Choosing moments to bound the energy of the phenalenyl radical in the extended Hubbard model

The molecule is C₁₃H₉, with the SMILES [CH]1C=Cc2cccc3cccc1c23. Its 13 carbons, numbered in that order, have one π orbital each, and the 15 bonds are 1–2–…–13, 1–12, 4–13 and 8–13. The Hamiltonian is H = −t Σ hᵢⱼ + U Σ nᵢ↑nᵢ↓ + V Σ (nᵢ − 1)(nⱼ − 1), where hᵢⱼ = Σσ (c†ᵢσ cⱼσ + h.c.) hops along a bond. Here t = 1, U = 4 and V = 1.5 on the bonds, so energies are in units of t.

E₀ is the lowest energy of this finite lattice model with 13 π electrons. Which of 11 families of constraints raise a lower bound on it most?

Bounds are rounded outwards (lower ones down, upper ones up), and in the table of candidates, shares between 1.5% and 2% are rounded down. Unless stated otherwise, gaps and percentages come from the printed numbers.

The Hückel levels are ±2.449, ±1.732 (twice), ±1 (three times) and 0, so 13 free electrons leave an open shell, with one in the orbital at 0, at a total of −17.83. With the interaction, the best determinant found gives E₀ ≤ −9.5699, and a matrix-product state of bond dimension 200 gives E₀ ≤ −10.8706. Their difference, 1.3007, serves as the correlation energy.

A ground state chosen with total Sᶻ = ½ makes the matrix ⟨A†B⟩ positive semidefinite for A, B in any list of operators, and has ⟨A†(Σnᵢ − 13)⟩ = ⟨A†(Sᶻ − ½)⟩ = 0, so the least ⟨H⟩ under these conditions is a lower bound. The first list has 1, cᵢσ, nᵢ, nᵢ↑nᵢ↓, cᵢ↑cᵢ↓, the spins Sᵢ and their adjoints. Averaging over particle–hole conjugation and the six permutations of the atoms that preserve H leaves 139 unknown moments, and the bound is −17.8272, which up to rounding is no better than dropping the interaction. No state has the optimal moments found. They make atom 2 empty, single and double with probabilities p₀ = 0.000, p₁ = 1.000 and p₂ = 0.000, for which Cauchy–Schwarz limits √(⟨h₁₂⟩² + ⟨h₂₃⟩²) to √(8p₁)(√p₀ + √p₂) = 0.00, yet they have √(1.341² + 1.341²) = 1.90.

At atom 4 the equations of motion are
  [c₄↑, H] = −c₃↑ − c₅↑ − c₁₃↑ + 4n₄↓c₄↑ + φc₄↑,
  [n₄↓c₄↑, H] = 4n₄↓c₄↑ + φn₄↓c₄↑ − (n₄↓c₃↑ − S⁻₄c₃↓ + c†₃↓c₄↑c₄↓) − (n₄↓c₅↑ − S⁻₄c₅↓ + c†₅↓c₄↑c₄↓) − (n₄↓c₁₃↑ − S⁻₄c₁₃↓ + c†₁₃↓c₄↑c₄↓),
where φ = 1.5(n₃ − 1) + 1.5(n₅ − 1) + 1.5(n₁₃ − 1) is the potential of the other atoms.
They suggest some of these 11 candidates, each taken together with adjoints, spin-rotated images and i ↔ j:
- Hubbard operators: nᵢ↓cᵢ↑ on the 13 atoms
- bond hops: c†ᵢσ cⱼσ′ on the 15 bonds
- bond pairs: cᵢσ cⱼσ′ on the 15 bonds
- spin-dressed electrons: Sᶻᵢcⱼ↑ + S⁻ᵢcⱼ↓ on the 15 bonds
- pair-dressed holes: c†ⱼ↓cᵢ↑cᵢ↓ on the 15 bonds
- exchange operators: Sᵢ·Sⱼ on the 15 bonds
- assisted hops: Σσ (nᵢ,−σ − ½)c†ᵢσ cⱼσ on the 15 bonds
- distant spin dressings: Sᶻᵢcₖ↑ + S⁻ᵢcₖ↓ on the 21 pairs i, k two bonds apart
- distant pair dressings: c†ₖ↓cᵢ↑cᵢ↓ on the 21 pairs i, k two bonds apart
- two-site density matrices: ρ ⪰ 0 on the 15 bonds
- three-site density matrices: ρ ⪰ 0 on the 21 connected triples

Each round tries every candidate left. The table gives the share of the remaining gap that it closes, and the best is kept. A row ends when its family is kept. We stop after six rounds. Figures for sets whose bounds aren't printed use unrounded values.

candidate | round 1 | round 2 | round 3 | round 4 | round 5 | round 6
Hubbard operators | 23% | 3% | 1% | 10% | 12%
bond hops | 79%
bond pairs | 11% | 1% | 10% | 1% | 1% | 0.1%
spin-dressed electrons | 0% | 6%
pair-dressed holes | 10% | 1% | 15% | 7% | 5% | 6%
exchange operators | 0% | <0.1% | <0.1% | 0.4% | 0.4% | 1%
assisted hops | 12% | 5% | 5% | 12%
distant spin dressings | 0% | 1% | 0.4% | 4% | 5% | 3%
distant pair dressings | 1.7% | 0% | <0.1% | 1% | 1% | 1.8%
two-site density matrices | 10% | 0% | 3% | 0% | 0% | 0%
three-site density matrices | 59% | 5% | 16%

round | added | moments | largest block | seconds for the kept set | E₀ ≥ | gap/correlation energy
1 | bond hops | 373 | 32 | 0.5 | −12.3540 | 114%
2 | spin-dressed electrons | 495 | 32 | 0.7 | −12.2671 | 107%
3 | three-site density matrices | 773 | 32 | 1.5 | −12.0458 | 90%
4 | assisted hops | 1047 | 48 | 2.7 | −11.9070 | 80%
5 | Hubbard operators | 1114 | 48 | 3.2 | −11.7874 | 70%
6 | pair-dressed holes | 1370 | 48 | 4.8 | −11.7352 | 66%

The three-site density matrices work together with the spin-dressed electrons: they raise the bound by 0.067 in round 2, but by 0.2213 in round 3. Once the bond hops are in, the gain from three-site density matrices falls from 4.078 to 0.067. Leaving one family out of the final set multiplies its gap by 1.93 (bond hops), 1.36 (spin-dressed electrons), 1.17 (three-site density matrices), 1.14 (assisted hops), 1.14 (Hubbard operators) and 1.06 (pair-dressed holes).

Here are some uncertified moments of the optima found, beside the symmetry-averaged trial state's. Some spin correlations are left out.

moment | round 1 | round 2 | round 6 | trial state
⟨n₁↑n₁↓⟩ | 0.140 | 0.150 | 0.160 | 0.156
⟨n₂↑n₂↓⟩ | 0.150 | 0.158 | 0.172 | 0.168
⟨n₄↑n₄↓⟩ | 0.176 | 0.197 | 0.201 | 0.192
⟨n₁₃↑n₁₃↓⟩ | 0.176 | 0.201 | 0.203 | 0.198
⟨h₁₂⟩ | 1.204 | 1.206 | 1.218 | 1.209
⟨h₁,₁₂⟩ | 1.075 | 1.055 | 1.035 | 0.996
⟨h₄,₁₃⟩ | 1.057 | 1.046 | 1.009 | 0.982
⟨S₁·S₂⟩ | – | −0.273 | −0.280 | −0.277
⟨S₁·S₁₂⟩ | – | −0.180 | −0.196 | −0.186
⟨S₄·S₁₃⟩ | – | −0.143 | −0.157 | −0.159

The mean occupations per one-electron orbital, each rounded on its own, are:

level | round 1 | round 2 | round 6 | trial state
−2.449 | 1.921 | 1.960 | 1.956 | 1.954
−1.732 | 1.992 | 1.936 | 1.944 | 1.919
−1.000 | 1.911 | 1.919 | 1.887 | 1.856
0.000 | 1.000 | 1.000 | 1.000 | 1.000
1.000 | 0.089 | 0.081 | 0.113 | 0.144
1.732 | 0.008 | 0.064 | 0.056 | 0.081
2.449 | 0.079 | 0.040 | 0.044 | 0.046

With the multipliers checked in interval arithmetic, the families kept give −11.7352 ≤ E₀ ≤ −10.8706. For other values of V, here is the bracket with the first list and Hubbard operators, and the share of it that one more family closes.

V | 0 | 0.5 | 1 | 2 | 4
E₀ ≤ | −8.379 | −9.042 | −9.837 | −12.333 | −31.322
E₀ ≥ | −9.633 | −11.229 | −13.289 | −19.810 | −38.459
bond hops | 0% | 40% | 60% | 74% | 54%
bond pairs | 0% | 0% | 0% | 0% | 0%
spin-dressed electrons | 49% | 22% | 7% | 2% | 1%
pair-dressed holes | 5% | 2% | 1% | 0.5% | 0.5%
exchange operators | 0% | 0% | 0% | 0% | 0%
assisted hops | 0% | 0.1% | <0.1% | 4% | 0.4%
distant spin dressings | 19% | 10% | 5% | 0.5% | 1%
distant pair dressings | 2% | 10% | 6% | 5% | 7%
two-site density matrices | 0% | 6% | 5% | 10% | 4%
three-site density matrices | 12% | 39% | 48% | 51% | 57%